A lower bound worked in full for fluoramine (H₂NF) with N–H at 1.2 Å, (4e, 4o)

The model geometry is Cs, with these bond lengths in Å: N–F 1.40; each N–H 1.03. Angles: H1–N–H2 104°, H1–N–F 103°. From there N–H1 and N–H2 are set to 1.2 Å, the pieces moving rigidly. H is the Coulomb Hamiltonian of 4 electrons in the 4 natural orbitals of a ¹A′ CASSCF/def2-SVP solution, with 7 inner orbitals (6 a′, 1 a″) kept full.

Orbitals (Cs labels; main atomic weights):
1 (a′): σ(N–H); N 2p 55%, H 1s 35%
2 (a″): σ(N–H); N 2p 57%, H 1s 41%
3 (a′): σ*(N–H); H 1s 56%, N 2p 21%
4 (a″): σ*(N–H); H 1s 57%, N 2p 39%

With E_pq = Σ_σ a†_pσ a_qσ, and leaving out the constant energy of the nuclei and inner orbitals, H = Σ h_pq E_pq + ½ Σ (pq|rs)(E_pq E_rs − δ_qr E_ps). The integrals below, rounded to whole millihartrees (mEh), define this finite model, whose lower bounds say nothing about the continuum. Those not related to them by permutation symmetry are zero.
h₁₁ = −2322, h₂₂ = −2134, h₃₃ = −1595, h₄₄ = −1526, h₁₃ = 324, h₂₄ = 265
(11|11) = 623, (22|22) = 552, (33|33) = 618, (44|44) = 597, (11|22) = 544, (11|33) = 601, (11|44) = 550, (22|33) = 538, (22|44) = 556, (33|44) = 564
(12|12) = 103, (13|13) = 154, (14|14) = 50, (23|23) = 66, (24|24) = 149, (34|34) = 118
(11|13) = −128, (11|24) = −76, (12|14) = 29, (12|23) = 41, (12|34) = 102, (13|22) = −77, (13|24) = 121, (13|33) = −121, (13|44) = −91, (14|23) = 56, (14|34) = 40, (22|24) = −85, (23|34) = 53, (24|33) = −66, (24|44) = −107

Enclose its lowest singlet energy E by a trial state and a certificate short enough to check.

Energy bounds are rounded outwards (lower ones down, upper ones up), and floors on eigenvalues and the certificate's constant are rounded down. Gaps come from the printed energies.

The determinant Φ with occupations |2200⟩ has E₀ = 2h₁₁ + 2h₂₂ + (11|11) + (22|22) + 4(11|22) − 2(12|12) = −5767. These orthogonal functions have its spin:
E₃₁E₄₂Φ, with squared norm 4 and coupling to Φ 4(13|24) − 2(14|23) = 372
E₄₂²Φ/2, with coupling to Φ (24|24) = 149, lies −2h₂₂ + 2h₄₄ − (22|22) + (44|44) − 4(11|22) + 4(11|44) + 2(12|12) − 2(14|14) = 1391 above it
E₃₁²Φ/2, with coupling to Φ (13|13) = 154
E₃₂²Φ/2, with coupling to Φ (23|23) = 66
E₄₁²Φ/2, with coupling to Φ (14|14) = 50
On Φ and these, H − E₀ has the lower triangle [0; 372, 6710; 149, 280, 1391; 154, 280, 0, 1499; 66, −316, 118, 103, 1270; 50, −316, 103, 118, 0, 1522]. The coefficients 1, −0.05, −0.09, −0.08, −0.05, −0.03 give E ≤ −5767 − 50.8389/1.0279 ≤ −5816.45. Full CI, which is numerically exact, gives E ≤ −5828.421, so the correlation energy E₀ − E is 61.421 mEh.

On 4 electrons, H is a sum over pairs of K = (h + h′)/3 + v, where h and h′ act on the pair's two electrons and v is their repulsion. A singlet has on average 3 singlet and 3 triplet pairs. Each costs at least K's lowest eigenvalue for its spin (the D condition). The normalized pair 11 has 2×(−2322)/3 + 623 = −925.0, and 12 has (−2322 − 2134)/3 + 544 ± 103. Here are K's blocks, as rounded lower triangles, each with a floor on its eigenvalues that was proved by exact elimination.
Singlet 11, 13, 22, 24, 33, 44: [−925.0; −28.3, −550.7; 103.0, 58.0, −870.7; 41.0, 158.0, 4.7, −515.0; 154.0, −18.4, 66.0, 75.0, −445.3; 50.0, 56.6, 149.0, −26.4, 118.0, −420.3] ≥ −1030.9
Singlet 12, 14, 23, 34: [−838.3; 41.3, −682.7; 72.0, 223.0, −639.0; 177.0, 57.0, 75.3, −358.3] ≥ −910.1
Triplet 12, 14, 23, 34: [−1044.3; −16.7, −782.7; 10.0, −19.0, −771.0; 65.0, −23.0, 30.7, −594.3] ≥ −1054.3
Triplet 13, 24: [−858.7; 46.0, −813.0] ≥ −887.3
So E ≥ −3×1030.9 − 3×1054.3 = −6255.6, a gap of 695% of the correlation energy.

Holes give the Q condition. The full shell has the Fock elements F₁₁ = −2322 + 623 + 2×544 − 103 + 2×601 − 154 + 2×550 − 50 = 1384, F₂₂ = −2134 + 552 + 2×544 − 103 + 2×538 − 66 + 2×556 − 149 = 1376, F₃₃ = −1595 + 618 + 2×601 − 154 + 2×538 − 66 + 2×564 − 118 = 2091, F₄₄ = −1526 + 597 + 2×550 − 50 + 2×556 − 149 + 2×564 − 118 = 2094, F₁₃ = −342 and F₂₄ = −293, and the energy tr(h + F) = −632. Its 4 holes have −F for h and the same repulsion, and form 3 singlet and 3 triplet pairs.
Singlet 11, 13, 22, 24, 33, 44: [−299.7; −19.8, −403.3; 103.0, 58.0, −365.3; 41.0, 158.0, 17.9, −451.7; 154.0, −9.9, 66.0, 75.0, −776.0; 50.0, 56.6, 149.0, −13.2, 118.0, −799.0] ≥ −937.3
Singlet 12, 14, 23, 34: [−273.0; 50.7, −559.3; 78.0, 223.0, −551.7; 177.0, 63.0, 84.7, −713.0] ≥ −791.7
Triplet 12, 14, 23, 34: [−479.0; −7.3, −659.3; 4.0, −19.0, −683.7; 65.0, −17.0, 21.3, −949.0] ≥ −960.1
Triplet 13, 24: [−711.3; 46.0, −749.7] ≥ −780.4
So E ≥ −632 − 3×937.3 − 3×960.1 = −6324.2, a gap of 807%.

Subtracting squares first does better. Let γ_pq = ⟨E_pq⟩ and Γ_pq,rs = Σ_στ ⟨a†_pσ a†_qτ a_sτ a_rσ⟩ = Γ_qp,sr = Γ_rs,pq in a real state, so that ⟨H⟩ = Σ h_pq γ_pq + ½ Σ (pr|qs) Γ_pq,rs. ‖B‖² is ⟨B†B⟩ summed over any spin components, P†_pq = a†_p↑a†_q↓ + a†_q↑a†_p↓ (one term if p = q), and σ_pq = a†_p σ a_q with Pauli's matrices.
s₁ = ‖P†₁₂ + 0.64P†₂₃ + 0.34P†₁₄ + 0.16P†₃₄‖² = 3.1016 − 1.1156γ₁₁ − 1.4096γ₂₂ − 0.4352γ₃₃ − 0.1412γ₄₄ − 1.3888γ₁₃ − 0.8848γ₂₄ + Γ₁₂,₁₂ + Γ₁₂,₂₁ + 0.1156Γ₁₄,₁₄ + 0.1156Γ₁₄,₄₁ + 0.4096Γ₂₃,₂₃ + 0.4096Γ₂₃,₃₂ + 0.0256Γ₃₄,₃₄ + 0.0256Γ₃₄,₄₃ + 0.68Γ₁₂,₁₄ + 1.28Γ₁₂,₂₃ + 1.28Γ₁₂,₃₂ + 0.32Γ₁₂,₃₄ + 0.68Γ₁₂,₄₁ + 0.32Γ₁₂,₄₃ + 0.4352Γ₁₄,₂₃ + 0.4352Γ₁₄,₃₂ + 0.1088Γ₁₄,₃₄ + 0.1088Γ₁₄,₄₃ + 0.2048Γ₂₃,₃₄ + 0.2048Γ₂₃,₄₃
s₂ = ‖P†₂₂ + 0.58P†₁₁ + 0.12P†₃₃ + 0.12P†₄₄‖² = 1.3652 − 0.3364γ₁₁ − γ₂₂ − 0.0144γ₃₃ − 0.0144γ₄₄ + 0.1682Γ₁₁,₁₁ + 0.5Γ₂₂,₂₂ + 0.0072Γ₃₃,₃₃ + 0.0072Γ₄₄,₄₄ + 0.58Γ₁₁,₂₂ + 0.0696Γ₁₁,₃₃ + 0.0696Γ₁₁,₄₄ + 0.12Γ₂₂,₃₃ + 0.12Γ₂₂,₄₄ + 0.0144Γ₃₃,₄₄
s₃ = ‖E₁₃ + 0.69E₂₄ + 0.19E₄₂ + 0.18E₃₁‖² = 0.0324γ₁₁ + 0.0361γ₂₂ + γ₃₃ + 0.4761γ₄₄ + 1.0324Γ₁₃,₃₁ + 0.5122Γ₂₄,₄₂ + 0.36Γ₁₁,₃₃ + 0.6284Γ₁₂,₃₄ + 1.4484Γ₁₄,₃₂ + 0.2622Γ₂₂,₄₄
s₄ = ‖E₁₂ + 0.84E₃₄ + 0.69E₂₃ − 0.33E₂₁‖² = 0.1089γ₁₁ + γ₂₂ + 0.4761γ₃₃ + 0.7056γ₄₄ − 0.4554γ₁₃ + 1.1089Γ₁₂,₂₁ + 0.4761Γ₂₃,₃₂ + 0.7056Γ₃₄,₄₃ − 0.66Γ₁₁,₂₂ − 0.4554Γ₁₂,₂₃ + 1.38Γ₁₃,₂₂ − 0.5544Γ₁₃,₂₄ + 1.68Γ₁₄,₂₃ + 1.1592Γ₂₄,₃₃
s₅ = ‖E₁₄ + 0.51E₂₁ + 0.41E₄₃ + 0.24E₃₄‖² = 0.2601γ₁₁ + 0.1681γ₃₃ + 1.0576γ₄₄ + 0.2601Γ₁₂,₂₁ + Γ₁₄,₄₁ + 0.2257Γ₃₄,₄₃ + 1.02Γ₁₁,₂₄ + 0.2448Γ₁₃,₂₄ + 0.82Γ₁₃,₄₄ + 0.4182Γ₁₄,₂₃ + 0.48Γ₁₄,₄₃ + 0.1968Γ₃₃,₄₄
s₆ = ‖P†₂₄ + 0.85P†₂₂‖² = 2.7225 − 1.7225γ₂₂ − γ₄₄ − 1.7γ₂₄ + 0.36125Γ₂₂,₂₂ + Γ₂₄,₂₄ + Γ₂₄,₄₂ + 1.7Γ₂₂,₂₄
s₇ = ‖E₂₃ + 0.84E₁₄ + 0.08E₃₂ + 0.07E₄₁‖² = 0.0049γ₁₁ + 0.0064γ₂₂ + γ₃₃ + 0.7056γ₄₄ + 0.7105Γ₁₄,₄₁ + 1.0064Γ₂₃,₃₂ + 0.1176Γ₁₁,₄₄ + 0.2744Γ₁₂,₄₃ + 1.6912Γ₁₃,₄₂ + 0.16Γ₂₂,₃₃
s₈ = ‖σ₁₃ + 0.76σ₂₄ − 0.15σ₃₁ − 0.13σ₄₂‖² = 0.0675γ₁₁ + 0.0507γ₂₂ + 3γ₃₃ + 1.7328γ₄₄ − 2.045Γ₁₃,₁₃ − 1.0225Γ₁₃,₃₁ − 1.189Γ₂₄,₂₄ − 0.5945Γ₂₄,₄₂ + 0.9Γ₁₁,₃₃ + 0.488Γ₁₂,₃₄ + 0.976Γ₁₂,₄₃ − 3.118Γ₁₄,₂₃ − 1.559Γ₁₄,₃₂ + 0.5928Γ₂₂,₄₄
s₉ = ‖E₂₄ − 0.7E₁₃ + 0.05E₃₁ + 0.01E₄₂‖² = 0.0025γ₁₁ + 0.0001γ₂₂ + 0.49γ₃₃ + γ₄₄ + 0.4925Γ₁₃,₃₁ + 1.0001Γ₂₄,₄₂ − 0.07Γ₁₁,₃₃ + 0.086Γ₁₂,₃₄ − 1.399Γ₁₄,₃₂ + 0.02Γ₂₂,₄₄

In ⟨H⟩ − 75s₁ − 236.3s₂ − 269.9s₃ − 56s₄ − 51s₅ − 23.6s₆ − 111s₇ − 25s₈ − 34s₉, these coefficients change:
constant: −3.1016×75 − 1.3652×236.3 − 2.7225×23.6 ≥ −619.47
γ₁₁: −2322 + 1.1156×75 + 0.3364×236.3 − 0.0324×269.9 − 0.1089×56 − 0.2601×51 − 0.0049×111 − 0.0675×25 − 0.0025×34 ≈ −2189.26
γ₂₂: −2134 + 1.4096×75 + 236.3 − 0.0361×269.9 − 56 + 1.7225×23.6 − 0.0064×111 − 0.0507×25 − 0.0001×34 ≈ −1819.05
γ₃₃: −1595 + 0.4352×75 + 0.0144×236.3 − 269.9 − 0.4761×56 − 0.1681×51 − 111 − 3×25 − 0.49×34 ≈ −2066.75
γ₄₄: −1526 + 0.1412×75 + 0.0144×236.3 − 0.4761×269.9 − 0.7056×56 − 1.0576×51 + 23.6 − 0.7056×111 − 1.7328×25 − 34 ≈ −1866
γ₁₃: 648 + 1.3888×75 + 0.4554×56 ≈ 777.66
γ₂₄: 530 + 0.8848×75 + 1.7×23.6 = 636.48
Γ₁₁,₁₁: 311.5 − 0.1682×236.3 ≈ 271.75
Γ₁₂,₁₂: 544 − 75 = 469
Γ₁₂,₂₁: 103 − 75 − 1.1089×56 − 0.2601×51 ≈ −47.36
Γ₁₃,₁₃: 601 + 2.045×25 ≈ 652.13
Γ₁₃,₃₁: 154 − 1.0324×269.9 + 1.0225×25 − 0.4925×34 ≈ −115.83
Γ₁₄,₁₄: 550 − 0.1156×75 = 541.33
Γ₁₄,₄₁: 50 − 0.1156×75 − 51 − 0.7105×111 ≈ −88.54
Γ₂₂,₂₂: 276 − 0.5×236.3 − 0.36125×23.6 ≈ 149.32
Γ₂₃,₂₃: 538 − 0.4096×75 = 507.28
Γ₂₃,₃₂: 66 − 0.4096×75 − 0.4761×56 − 1.0064×111 ≈ −103.09
Γ₂₄,₂₄: 556 − 23.6 + 1.189×25 ≈ 562.13
Γ₂₄,₄₂: 149 − 0.5122×269.9 − 23.6 + 0.5945×25 − 1.0001×34 ≈ −31.98
Γ₃₃,₃₃: 309 − 0.0072×236.3 ≈ 307.3
Γ₃₄,₃₄: 564 − 0.0256×75 = 562.08
Γ₃₄,₄₃: 118 − 0.0256×75 − 0.7056×56 − 0.2257×51 ≈ 65.06
Γ₄₄,₄₄: 298.5 − 0.0072×236.3 ≈ 296.8
Γ₁₁,₂₂: 103 − 0.58×236.3 + 0.66×56 ≈ 2.91
Γ₁₁,₂₄: 58 − 1.02×51 = 5.98
Γ₁₁,₃₃: 154 − 0.0696×236.3 − 0.36×269.9 − 0.9×25 + 0.07×34 ≈ 20.27
Γ₁₁,₄₄: 50 − 0.0696×236.3 − 0.1176×111 ≈ 20.5
Γ₁₂,₁₄: −152 − 0.68×75 = −203
Γ₁₂,₂₃: 82 − 1.28×75 + 0.4554×56 ≈ 11.5
Γ₁₂,₃₂: −154 − 1.28×75 = −250
Γ₁₂,₃₄: 242 − 0.32×75 − 0.6284×269.9 − 0.488×25 − 0.086×34 ≈ 33.27
Γ₁₂,₄₁: 58 − 0.68×75 = 7
Γ₁₂,₄₃: 112 − 0.32×75 − 0.2744×111 − 0.976×25 ≈ 33.14
Γ₁₃,₂₂: 82 − 1.38×56 = 4.72
Γ₁₃,₂₄: 204 + 0.5544×56 − 0.2448×51 ≈ 222.56
Γ₁₃,₄₂: 112 − 1.6912×111 ≈ −75.72
Γ₁₃,₄₄: 80 − 0.82×51 = 38.18
Γ₁₄,₂₃: 204 − 0.4352×75 − 1.68×56 − 0.4182×51 + 3.118×25 ≈ 133.9
Γ₁₄,₃₂: 242 − 0.4352×75 − 1.4484×269.9 + 1.559×25 + 1.399×34 ≈ −95.02
Γ₁₄,₃₄: −182 − 0.1088×75 = −190.16
Γ₁₄,₄₃: 80 − 0.1088×75 − 0.48×51 = 47.36
Γ₂₂,₂₄: −170 − 1.7×23.6 = −210.12
Γ₂₂,₃₃: 66 − 0.12×236.3 − 0.16×111 ≈ 19.88
Γ₂₂,₄₄: 149 − 0.12×236.3 − 0.2622×269.9 − 0.5928×25 − 0.02×34 ≈ 34.38
Γ₂₃,₃₄: 106 − 0.2048×75 = 90.64
Γ₂₃,₄₃: −132 − 0.2048×75 = −147.36
Γ₂₄,₃₃: 106 − 1.1592×56 ≈ 41.08
Γ₃₃,₄₄: 118 − 0.0144×236.3 − 0.1968×51 ≈ 104.56
Sharing each, unrounded, among its equal moments gives new integrals, and a new K.
Singlet 11, 13, 22, 24, 33, 44: [−916.00; 2.28, −882.37; 2.91, 3.34, −914.05; 4.23, 73.42, 1.44, −698.21; 20.27, 12.18, 19.88, 29.05, −763.24; 20.50, 27.00, 34.38, −1.30, 104.56, −650.40] ≥ −919.28
Singlet 12, 14, 23, 34: [−914.47; 8.08, −898.96; 10.36, 19.44, −891.08; 33.21, 58.21, 77.72, −683.78] ≥ −919.30
Triplet 12, 14, 23, 34: [−819.74; 1.08, −721.89; 1.14, 114.46, −684.90; 0.06, 10.85, 12.92, −813.89] ≥ −819.77
Triplet 13, 24: [−650.72; 149.14, −634.24] ≥ −791.86
So E ≥ −619.47 − 3×919.30 − 3×819.77 = −5836.68, a gap of 13%, and with the short trial state −5836.68 ≤ E ≤ −5816.45.

What each square buys, with the weights optimized afresh each time:
square | E ≥ with those up to it | E ≥ with all but it
s₁ | −6111 | −5986.4
s₂ | −5982.7 | −6054
s₃ | −5908.0 | −5937.0
s₄ | −5866.7 | −5892.1
s₅ | −5857.4 | −5848.4
s₆ | −5850.8 | −5846.1
s₇ | −5845.9 | −5843.7
s₈ | −5837.2 | −5845.9
s₉ | −5835.6 | −5837.2

A semidefinite program over all squares of aa, a†a† and a†a (DQG) certifies −5830.370 (a gap of 3.2%, in 0.07 s). Adding T1 and T2′, the sums of two squares of cubic operators whose three-electron terms cancel, gives −5828.489 (a gap of 0.11%, in 0.2 s).